The second [3,1]Pᵉ level of four electrons on a many-valley donor of charge 10, by projecting the repulsion

In an isotropic effective-mass model, four electrons with spin and valley labels are bound to a fixed charge Z = 10. In the continuum and in effective hartree, H = Σᵢ(pᵢ²/2 − 10/rᵢ) + Σᵢ<ⱼ 1/rᵢⱼ. The sector [3,1]Pᵉ has an orbital function of Young symmetry [3,1] (three electrons can share an orbital, but not four), L = 1 and even parity, with multiplets at E₁ ≤ E₂ ≤ …. Enclose E₂.

Bounds and ranges are rounded outwards (lower ends down, upper ends up), with the blocks' levels rounded down. The shares kept and each step's gap come from the printed numbers.

Without repulsion the orbitals lie at −50/n², and [3,1]Pᵉ begins with 1s²2p² at −125; 1s²2p3p (two levels) at −118.056. So E₂ ≥ −118.056. As Z → ∞ the second level becomes 1s²2p3p. The hydrogenic Slater integrals of 1s²2p3p, in units of Z, are F⁰ = 5/8 for 1s²; F⁰ = 59/243, G¹ = 112/2187 for 1s2p; F⁰ = 1783/16384, G¹ = 891/65536 for 1s3p; F⁰ = 36697/390625, F² = 2022/78125, G⁰ = 96768/9765625, G² = 110592/9765625 for 2p3p.

For a projector P on pair functions, Cauchy–Schwarz gives 1/r₁₂ ≥ P(P r₁₂ P)⁻¹P (Bazley). With a single function this replaces ⟨1/r₁₂⟩ by 1/⟨r₁₂⟩. At Z = 10 the six pairs of 1s²2p3p [3,1]Pᵉ are:
pair | number | ⟨1/r₁₂⟩ | ⟨r₁₂⟩ | share kept
1s² [2]S | 1 | F⁰ = 6.250 | 0.2188 | 73%
1s2p [1,1]P° | 1.4203 | F⁰ − G¹/3 = 2.257 | 0.5381 | 82%
1s2p [2]P° | 0.5797 | F⁰ + G¹/3 = 2.599 | 0.5108 | 75%
1s3p [1,1]P° | 0.4402 | F⁰ − G¹/3 = 1.043 | 1.264 | 76%
1s3p [2]P° | 1.5598 | F⁰ + G¹/3 = 1.134 | 1.258 | 70%
2p3p [1,1]Pᵉ | 0.1395 | F⁰ − F²/5 + G⁰ − G²/5 = 0.9641 | 1.347 | 77%
2p3p [2]Pᵉ | 0.8605 | F⁰ − F²/5 − G⁰ + G²/5 = 0.8112 | 1.379 | 89%
Summed over pairs, that keeps 10.7 of a repulsion of 14.0.

Let P cover all pairs from 1s, 2p–3p, so that an electron outside this set feels no repulsion. Lower all omitted orbitals of each l to the first of them, written for instance ≥4p (Fox). This comparison Hamiltonian splits into blocks. The inner block, with all four in the set, has 17 states, starting at −111.100 and −107.096. The others have infinitely degenerate levels. Here are the lowest few, one for each symmetry of the core, which is named by its largest component:
1s²2p [2,1]P° + ≥4p: −104.029 − 50/16 ≥ −107.154
1s²2p [3]P° + ≥4p: −103.862 − 50/16 ≥ −106.987
1s² [2]S + ≥3d, ≥3d: −95.404 − 50/9 − 50/9 ≥ −106.516
The first undercuts −107.096, so E₂ ≥ −107.154.

Next we add hydrogenic shells or compact orbitals r^(l+j) exp(−20r), j = 0, 1, …, whose one-electron levels are also replaced by lower bounds. Compact (1,1) means one s and one p in all. At each step E₂ lies above the lesser of the two block columns, and below full CI in the same orbitals, all verified in interval arithmetic. Gaps are relative to 13.099, the best CI energy's rise above −118.056, and times leave out the integrals and the other moves.
step | added | states | inner block's second level | lowest other block | CI | gap | seconds | other moves tried, and their gaps
1 | 1s, 2p–3p | 17 | −107.096 | [2,1]P° + ≥4p at −107.154 | −103.961 | 24% | 0.07 | –
2 | compact (1,1) | 93 | −105.972 | [2,1]P° + ≥4p at −106.038 | −104.065 | 15% | 0.03 | 4p: 19%
3 | 4p | 250 | −105.933 | [2]S + ≥3d, ≥3d at −105.485 | −104.716 | 9.3% | 0.07 | compact (2,2,1): 11%
4 | compact (2,2,1) | 1021 | −105.519 | [2]S + ≥3d, ≥3d at −105.231 | −104.824 | 5.3% | 0.2 | 5p: 8.9%
5 | compact (3,3,2,1) | 4374 | −105.326 | [2]S + ≥3d, ≥3d at −105.159 | −104.885 | 3.4% | 1.0 | 5p: 4.9%; 3d: 5.2%
6 | compact (5,4,3,2) | 14852 | −105.226 | [2]S + ≥3d, ≥3d at −105.127 | −104.921 | 2.3% | 3.5 | 5p: 3.0%; 3d: 3.3%
7 | compact (7,6,5,4,3) | 123893 | −105.126 | [2]S + ≥3d, ≥3d at −105.094 | −104.957 | 1.3% | 39 | 5p: 2.1%; 3d: 2.2%
Step 3 moves the limiting block's ≥4p to ≥5p, worth 50(1/16 − 1/25) = 1.13, and the bound, now set by the inner block, gains 0.105. Thus −105.126 ≤ E₂ ≤ −104.957, from step 7.

These diagnostics are uncertified, and use unrounded values. The last CI state's repulsion of 12.1 comes mainly from the pair symmetries below. The fourth column is the share that the projection misses in each step's own CI state. The last is how far the second inner level, whichever state that then is, falls if this symmetry's repulsion is dropped.
symmetry | pairs | repulsion | missed at steps 1–7 | fall
[2]S | 1.00 | 5.92 | 26%, 6.5%, 6.5%, 3.2%, 2.3%, 1.8%, 1.2% | 6.00
[1,1]P° | 1.87 | 3.03 | 16%, 11%, 6.0%, 2.9%, 1.3%, 0.62%, 0.18% | 3.14
[2]P° | 2.13 | 2.52 | 22%, 14%, 7.8%, 3.7%, 1.8%, 1.2%, 0.62% | 4.92
[2]Pᵉ | 0.87 | 0.524 | 11%, 9.5%, 2.6%, 2.6%, 2.5%, 2.5%, 2.4% | 0.601
[1,1]Pᵉ | 0.13 | 0.0917 | 12%, 12%, 4.9%, 4.2%, 3.4%, 2.6%, 1.7% | 0.490
In all 0.11 is missed, 68% of it in [2]S pairs, against a last gap of 0.169. Traces aside, the CI state (in brackets, the inner block's) has 2.000 (2.000) s and 2.000 (2.000) p electrons, and in unscreened orbitals it includes 72% (77%) 1s²2p3p, 23% (16%) 1s²2p4p, 2.0% (1.5%) 1s²3p4p and 1.2% (1.2%) 1s²2p².

A core with L = 0 and even parity can't couple with a free electron to Pᵉ. The [3,1]Pᵉ continuum starts at the lowest [2,1]P° level of three electrons, which a separate calculation puts in [−102.11, −102.10]. So E₂ is bound by 2.84 to 3.03. Step 7's other eigenvalues put E₁ in [−108.772, −108.598]. With the inner block's next level in place of its second, the best step gives only E₃ ≥ −105.094, which proves no gap above E₂.

Beyond first order, Δ = E₂ + (85/72)Z² − 1.40223Z lies in [−1.093, −0.923]. Projection and CI at other charges give:
Z = 6 (1s, 2p–6p, 3d–4d + 14 compact): E₂ in [−35.137, −35.038], Δ in [−1.051, −0.951]
Z = 18 (1s, 2p–4p + 25 compact): E₂ in [−358.500, −358.140], Δ in [−1.241, −0.880]